Lowest level of a polyomino of 13 squares with free and hard walls

A · B C
D E F G
H I J ·
K L M ·

In the union of these 13 unit squares, a particle has the energy ∫|∇ψ|² + ∮αψ², so that ∂ψ/∂n + αψ = 0 on the boundary. Here α = ∞ (hard, ψ = 0) along the right of CG; and α = 0 (free, or Neumann) on every other wall. Bound the lowest eigenvalue λ, in the continuum. Where is the coarse lower bound's slack?

Bounds are rounded outwards (lower ones down, upper ones up). Gaps come from the printed bounds.

Along a straight run of squares, the energy per unit probability is at least the lowest level of an interval with the same length and end coefficients.

direction | runs | length | α at the ends | level ≥
along x | A | 1 | 0, 0 | 0
along x | BC | 2 | 0, ∞ | 0.6168
along x | DEFG | 4 | 0, ∞ | 0.1542
along x | HIJ, KLM | 3 | 0, 0 | 0
along y | ADHK, BFJM | 4 | 0, 0 | 0
along y | CG | 2 | 0, 0 | 0
along y | EIL | 3 | 0, 0 | 0

No square's two runs are cheaper than A's, so slicing gives only λ ≥ 0.

From above, try a piecewise bilinear ψ with these corner values:

20 20  8  6  0
20 19 12  7  0
19 18 15 10  0
20 19 17 17  ·
20 19 19 18  ·

Summed over A to M, ∫|∇ψ|² = (4 + 120 + 256 + 12 + 172 + 204 + 456 + 12 + 52 + 184 + 6 + 16 + 16)/6 = 755/3 and ∫ψ² = (14044 + 2508 + 508 + 13002 + 9298 + 4458 + 876 + 13002 + 10738 + 7918 + 13692 + 12328 + 11350)/36 = 56861/18. So λ ≤ 4530/56861 ≤ 0.07967.

Hersch's method gives each shared edge its own number p, and adds p∫ψ² over that edge to the energy on one side and −p∫ψ² on the other, which changes nothing in total. Each square then separates into intervals with these Robin coefficients at their ends (α at walls), and λ is at least the lowest square's level. The table gives each interval's two coefficients and its ground state, with rounded constants and coordinates measured within the square, and adds up the exact levels, each rounded down.

square | x ends: ground state | y ends: ground state | level ≥
A | (0, 0): 1 | (0.07, 0): cos(0.262(1−y)) | 0.0683
B | (0, 0.849): cos(0.809x) | (−0.493, 0): cosh(0.765(1−y)) | 0.6550 − 0.5857 = 0.0693
C | (−0.849, ∞): sin(0.663(1−x)) | (−0.33, 0): cosh(0.608(1−y)) | 0.4395 − 0.3697 = 0.0698
D | (0, 0.156): cos(0.385x) | (−0.008, −0.07): cosh(0.282y − 0.028) | 0.1482 − 0.0795 = 0.0687
E | (−0.156, 0.399): cos(0.409x + 0.36) | (−0.096, 0): cosh(0.315(1−y)) | 0.1670 − 0.0992 = 0.0678
F | (−0.399, 1.075): sin(0.448(1−x) + 0.40) | (−0.421, 0.493): sinh(0.364(1−y) + 0.95) | 0.2011 − 0.1325 = 0.0686
G | (−1.075, ∞): sinh(0.478(1−x)) | (0, 0.33): cos(0.545y) | −0.2285 + 0.2966 = 0.0681
H | (0, 0.087): cos(0.291x) | (−0.024, 0.008): cosh(0.128(1−y) + 0.063) | 0.0845 − 0.0163 = 0.0682
I | (−0.087, 0.15): cos(0.221x + 0.37) | (−0.07, 0.096): cos(0.138y + 0.47) | 0.0489 + 0.0191 = 0.0680
J | (−0.15, 0): cosh(0.397(1−x)) | (−0.121, 0.421): cos(0.476y + 0.25) | −0.1579 + 0.2261 = 0.0682
K | (0, 0.045): cos(0.211x) | (0, 0.024): cos(0.154y) | 0.0443 + 0.0238 = 0.0681
L | (−0.045, 0.047): sinh(0.0107(1−x) + 0.23) | (0, 0.07): cos(0.262y) | −0.0002 + 0.0683 = 0.0681
M | (−0.047, 0): cosh(0.219(1−x)) | (0, 0.121): cos(0.341y) | −0.0478 + 0.1162 = 0.0684

Hence λ ≥ 0.0678, set by E. Subdividing tightens this. Each row below uses the optimal p on its grid for the lower bound, and Rayleigh–Ritz with piecewise biquadratic functions for the upper one. Graded parts grow as 1:3:5:… from both ends.

parts per side | numbers p | functions | lower | upper | gap/upper | time
1 | 17 | 66 | 0.0683 | 0.0743 | 8.1% | 10 ms
2 equal | 86 | 236 | 0.0714 | 0.0738 | 3.3% | 30 ms
4 graded | 380 | 888 | 0.07274 | 0.07342 | 0.93% | 40 ms
8 graded | 1592 | 3440 | 0.07318 | 0.07336 | 0.25% | 0.1 s
16 graded | 6512 | 13536 | 0.073302 | 0.073348 | 0.063% | 0.6 s

With undivided squares, the best p makes all 13 levels equal, and their Lagrange multipliers act as probabilities. On the best trial state the 13 inequalities have a total slack of 0.073348 − 0.0683 ≈ 0.0050. The shares, uncertified, are:

square | multiplier | trial probability | slack
A | 12.5% | 12.2% | 2.1%
K | 11.8% | 12.1% | 0.1%
H | 11.4% | 11.5% | 0.6%
D | 11.4% | 11.2% | 1.4%
L | 11.0% | 11.0% | 0.7%
M | 10.1% | 9.9% | 0.7%
I | 9.7% | 9.7% | 3.9%
E | 8.3% | 8.2% | 15.1%
J | 7.7% | 7.4% | 27.5%
F | 3.7% | 3.9% | 33.6%
B | 1.6% | 1.9% | 6.6%
G | 0.5% | 0.6% | 7.7%
C | 0.3% | 0.4% | <0.1%